Freezing one spin at a time: a lower bound for a C₁₂H₁₀ dianion with one square and one octagon in the Hubbard model

The neutral parent is C₁₂H₁₀, with the SMILES [CH2]C1=CC2=CC=C2C([CH2])=CC=C1. Its 12 carbons, numbered in that order, have one π orbital each, and the 13 bonds are 1–2–…–9, 10–11–12, 2–12, 4–7 and 8–10. The Hamiltonian is H = −t Σ hᵢⱼ + U Σ nᵢ↑nᵢ↓, where hᵢⱼ = Σσ (c†ᵢσ cⱼσ + h.c.) hops along a bond. Here t = 1 and U = 3, so energies are in units of t.

We bound E₀, the lowest energy of this finite lattice model with 14 π electrons, from below using only 12×12 matrices.

Bounds are rounded outwards (lower ones down, upper ones up), unless marked “about”. Gaps and percentages come from the printed numbers.

The Hückel levels are ±2.394, ±1.838, ±1.685, ±0.898, ±0.498 and 0 (twice), so 14 free electrons close a shell below a gap of 0.498. Minimizing the one-body part and the interaction separately gives about −8.63. From above, the best determinant found, which breaks spin symmetry with |n↑ − n↓| up to 0.78, gives −2.754 and a Lanczos vector of spin 0 over 627,264 determinants gives E₀ ≤ −3.928, a correlation energy of 1.174.

Every multiplet has a state with seven electrons of each spin. Write H = H↑ + H↓, where H↑ has the up spins' one-body terms and half of the interaction. The down electrons don't move in H↑ (a Falicov–Kimball model), so its minimum is found by freezing them on seven atoms, raising those by 1.5, and filling the lowest seven levels. H↓ has the same minimum. There are 792 patterns, and all were bounded in interval arithmetic in 0.06 s. These are the lowest eight and the highest two. A bond is cut if just one of its ends holds a frozen electron.

frozen on | equivalent patterns | bonds cut | moving electrons there | energy ≥
{2, 3, 4, 6, 8, 11, 12} | 1 | 9 | 2.79 | −2.5804
{2, 3, 4, 6, 8, 10, 11} | 1 | 9 | 2.79 | −2.5695
{2, 3, 4, 6, 7, 8, 11} | 1 | 8 | 2.77 | −2.5587
{2, 3, 4, 5, 6, 8, 11} | 1 | 9 | 2.80 | −2.5393
{2, 4, 6, 7, 8, 10, 11} | 1 | 8 | 2.75 | −2.5321
{2, 4, 6, 7, 8, 11, 12} | 1 | 8 | 2.75 | −2.5295
{2, 4, 6, 8, 10, 11, 12} | 1 | 9 | 2.78 | −2.5278
{2, 4, 5, 6, 8, 11, 12} | 1 | 9 | 2.78 | −2.5102
{1, 3, 4, 5, 6, 7, 9} | 1 | 4 | 2.82 | −1.5760
{1, 5, 6, 7, 9, 10, 12} | 1 | 9 | not unique | −1.5673

With {2, 3, 4, 6, 8, 11, 12} frozen, the filled levels are −1.676, −1.030, −0.793, −0.319, 0, 0.427 and 0.811, and the next is 1.722. Before rounding, the filled levels add up to the table's first energy, so E₀ ≥ 2×(−2.5804) = −5.1608. That closes 74% of the distance from −8.63 to the upper bound and leaves 105% of the correlation energy.

Nothing yet makes the frozen and the moving electrons share one density, as the two spins do at Sᶻ = 0 in any multiplet. Adding Σ wᵢ(nᵢ↑ − nᵢ↓) to H↑ and subtracting it from H↓ leaves H unchanged, and keeps the halves mirror images. A moving electron now pays wᵢ and a frozen one −wᵢ. The table gives densities per spin and atom for the pattern above, each rounded on its own, and tuned values of w, with w₁ = 0.

atom | frozen | moving | trial state | w
1 | 0 | 0.89 | 0.58 | 0
2 | 1 | 0.37 | 0.56 | −0.18
3 | 1 | 0.54 | 0.52 | −0.09
4 | 1 | 0.39 | 0.54 | −0.13
5 | 0 | 0.83 | 0.62 | −0.04
6 | 1 | 0.28 | 0.55 | −0.08
7 | 0 | 0.80 | 0.66 | −0.06
8 | 1 | 0.29 | 0.57 | −0.22
9 | 0 | 0.88 | 0.61 | −0.01
10 | 0 | 0.82 | 0.60 | −0.07
11 | 1 | 0.37 | 0.57 | −0.13
12 | 1 | 0.56 | 0.62 | −0.07

lowest patterns now | bonds cut | filled levels' sum ≥ | Σw over the pattern | energy ≥
{1, 2, 5, 7, 10, 11, 12} | 7 | −2.7828 | −0.55 | −2.2328
{3, 5, 6, 7, 10, 11, 12} | 7 | −2.7709 | −0.54 | −2.2309
{2, 3, 5, 7, 10, 11, 12} | 8 | −2.8705 | −0.64 | −2.2305
{3, 4, 5, 6, 7, 10, 12} | 6 | −2.7680 | −0.54 | −2.2280
{2, 3, 5, 6, 7, 10, 12} | 8 | −2.8151 | −0.59 | −2.2251
{1, 3, 5, 6, 8, 11, 12} | 10 | −2.8545 | −0.63 | −2.2245

So E₀ ≥ 2×(−2.2328) = −4.4656, and the gap shrinks by 56%, to 46% of the correlation energy. For other U and electron numbers N the same steps give:

U | N | a lowest pattern at w = 0 | bonds cut | E₀ ≥ | with tuned w | E₀ ≤ (determinant)
−4 | 14 | {1, 3, 5, 7, 9, 10, 12} | 13 | −36.214 | −35.642 | −33.867
0.5 | 14 | {2, 3, 4, 6, 8, 11, 12} | 9 | −12.856 | −12.621 | −12.543
2 | 14 | {2, 3, 4, 6, 8, 11, 12} | 9 | −8.047 | −7.413 | −6.378
4 | 14 | {2, 3, 4, 6, 8, 11, 12} | 9 | −2.456 | −1.730 | 0.479
8 | 14 | {2, 4, 6, 7, 8, 11, 12} | 8 | 7.138 | 7.882 | 10.764
16 | 14 | {2, 4, 5, 6, 7, 8, 10} | 6 | 24.235 | 24.628 | 27.524
3 | 12 | {2, 4, 6, 8, 9, 11} | 12 | −8.866 | −8.866 | −7.281
3 | 16 | {2, 4, 5, 7, 8, 10, 11, 12} | 6 | 0.265 | 0.999 | 2.387